Chiral Rabi model with a Stark term: which of two sectors lies lower

A doublet (σz = ±1, σ₊ = σ₋† = |↑⟩⟨↓|) couples to untruncated oscillators a and b. In units of a's quantum,
H = a†a + 1.5b†b + 0.5σz − 0.5σz a†a + 0.6(aσ₊ + a†σ₋) + 0.6(b†σ₊ + bσ₋).
E₁ is the lowest energy among the states that H connects to |0,0,↓⟩ (no quanta in a, none in b), and E₂ the same for |0,0,↑⟩. Enclose E₂ − E₁.

Bounds, which may include a small safety margin, are rounded outwards (lower ones down, upper ones up), and pivots are rounded down. Gaps come from the printed numbers.

First sector. aσ₊ annihilates |0,0,↓⟩, and b†σ₊ and a†σ₋ alternately generate |0,0,↓⟩, |0,1,↑⟩, |1,1,↓⟩, |1,2,↑⟩, |2,2,↓⟩, …. In this chain d(n) = ⟨n|H|n⟩ and β(n) = ⟨n−1|H|n⟩², counting sites from 0.
|j,j,↓⟩: d(2j) = j + 1.5j − 0.5 + 0.5j = 3j − 0.5, β(2j) = 0.36j.
|j,j+1,↑⟩: d(2j+1) = j + 1.5(j+1) + 0.5 − 0.5j = 2j + 2, β(2j+1) = 0.36(j+1).
Thus d = −0.5, 2, 2.5, 4, 5.5, 6, 8.5, 8, … and β = 0, 0.36, 0.36, 0.72, 0.72, 1.08, 1.08, 1.44, ….

Second sector. bσ₋ annihilates |0,0,↑⟩, and a†σ₋ and b†σ₊ alternately generate |0,0,↑⟩, |1,0,↓⟩, |1,1,↑⟩, |2,1,↓⟩, |2,2,↑⟩, ….
|j,j,↑⟩: d(2j) = j + 1.5j + 0.5 − 0.5j = 2j + 0.5, β(2j) = 0.36j.
|j+1,j,↓⟩: d(2j+1) = (j+1) + 1.5j − 0.5 + 0.5(j+1) = 3j + 1, β(2j+1) = 0.36(j+1).
Thus d = 0.5, 1, 2.5, 4, 4.5, 7, 6.5, 10, … and β = 0, 0.36, 0.36, 0.72, 0.72, 1.08, 1.08, 1.44, ….

In the first sector, ψ = (20, −5, 1) has Σψ² = 426 and Σdψ² = −200 + 50 + 2.5 = −147.5, and the links subtract 2(100√0.36 + 5√0.36) ≥ 126, so ⟨H⟩ ≤ (−147.5 − 126)/426 ≤ −0.642. For any weight q > 0, a link can lower the energy by at most qψ(n)² + (β/q)ψ(n−1)², by a completed square. So H ≥ diag R, with R(n) = d(n) − q(n) − β(n+1)/q(n+1) and q(0) = 0. In the second sector, q(2j) = 1.6j and q(2j+1) = 1.6(j+1) give
R(2j) = 2j + 0.5 − 1.6j − 0.225 = 0.4j + 0.275,
R(2j+1) = 3j + 1 − 1.6(j+1) − 0.225 = 1.4j − 0.825.
Beyond site 3, R(n) ≥ R(4) = 1.075 ≥ x = 0.045, so there the pivots of H − x, eliminated inwards by p(n) = d(n) − x − β(n+1)/p(n+1), are at least q(n). From q(4) = 3.2, rounding down:
p(3): 3.955 − 0.72/3.2 → 3.73
p(2): 2.455 − 0.72/3.73 → 2.261
p(1): 0.955 − 0.36/2.261 → 0.795
p(0): 0.455 − 0.36/0.795 → 0.002
All are positive, so E₂ ≥ 0.045 > −0.642 ≥ E₁.

Conversely, for E₂, ψ = (20, −15, 4, −1) has Σψ² = 642 and Σdψ² = 200 + 225 + 40 + 4 = 469, and the links subtract 2(300√0.36 + 60√0.36 + 4√0.72) ≥ 438.78, so ⟨H⟩ ≤ (469 − 438.78)/642 ≤ 0.048. For E₁, q(2j) = 1.6j and q(2j+1) = 1.6(j+1) give
R(2j) = 3j − 0.5 − 1.6j − 0.225 = 1.4j − 0.725,
R(2j+1) = 2j + 2 − 1.6(j+1) − 0.225 = 0.4j + 0.175.
Beyond site 3, R(n) ≥ R(5) = 0.975 ≥ x = −0.644, and from q(4) = 3.2:
p(3): 4.644 − 0.72/3.2 → 4.419
p(2): 3.144 − 0.72/4.419 → 2.981
p(1): 2.644 − 0.36/2.981 → 2.523
p(0): 0.144 − 0.36/2.523 → 0.001
Hence 0.687 ≤ E₂ − E₁ ≤ 0.048 + 0.644 = 0.692.

With more digits, and the two gaps' sum relative to the splitting of about 0.689:
last site kept | E₁ | E₂ | both gaps/splitting | decided | time
1 | [−0.649, −0.636] | [0.021, 0.101] | 0.13 | yes | 6 ms
2 | [−0.64289, −0.64241] | [0.0458, 0.0511] | 0.0084 | yes | 6 ms
3 | [−0.642748, −0.642730] | [0.04664, 0.04692] | 4.3e-4 | yes | 6 ms
4 | [−0.64273959, −0.64273925] | [0.046714, 0.046726] | 1.8e-5 | yes | 6 ms
So 0.689453 ≤ E₂ − E₁ ≤ 0.689466 from the last row, against 1 without the coupling. The last row's upper states have ⟨a†a⟩ ≈ 0.00224, ⟨b†b⟩ ≈ 0.0558 and ⟨σz⟩ ≈ −0.893, against ⟨a†a⟩ ≈ 0.381, ⟨b†b⟩ ≈ 0.0262 and ⟨σz⟩ ≈ 0.290 (uncertified).

With the couplings scaled by λ:
λ | E₂ − E₁
0.25 | [0.966, 0.967]
0.5 | [0.887, 0.888]
0.75 | [0.790, 0.791]
1 | [0.689, 0.690]
1.25 | [0.590, 0.591]
1.5 | [0.496, 0.497]
2 | [0.325, 0.326]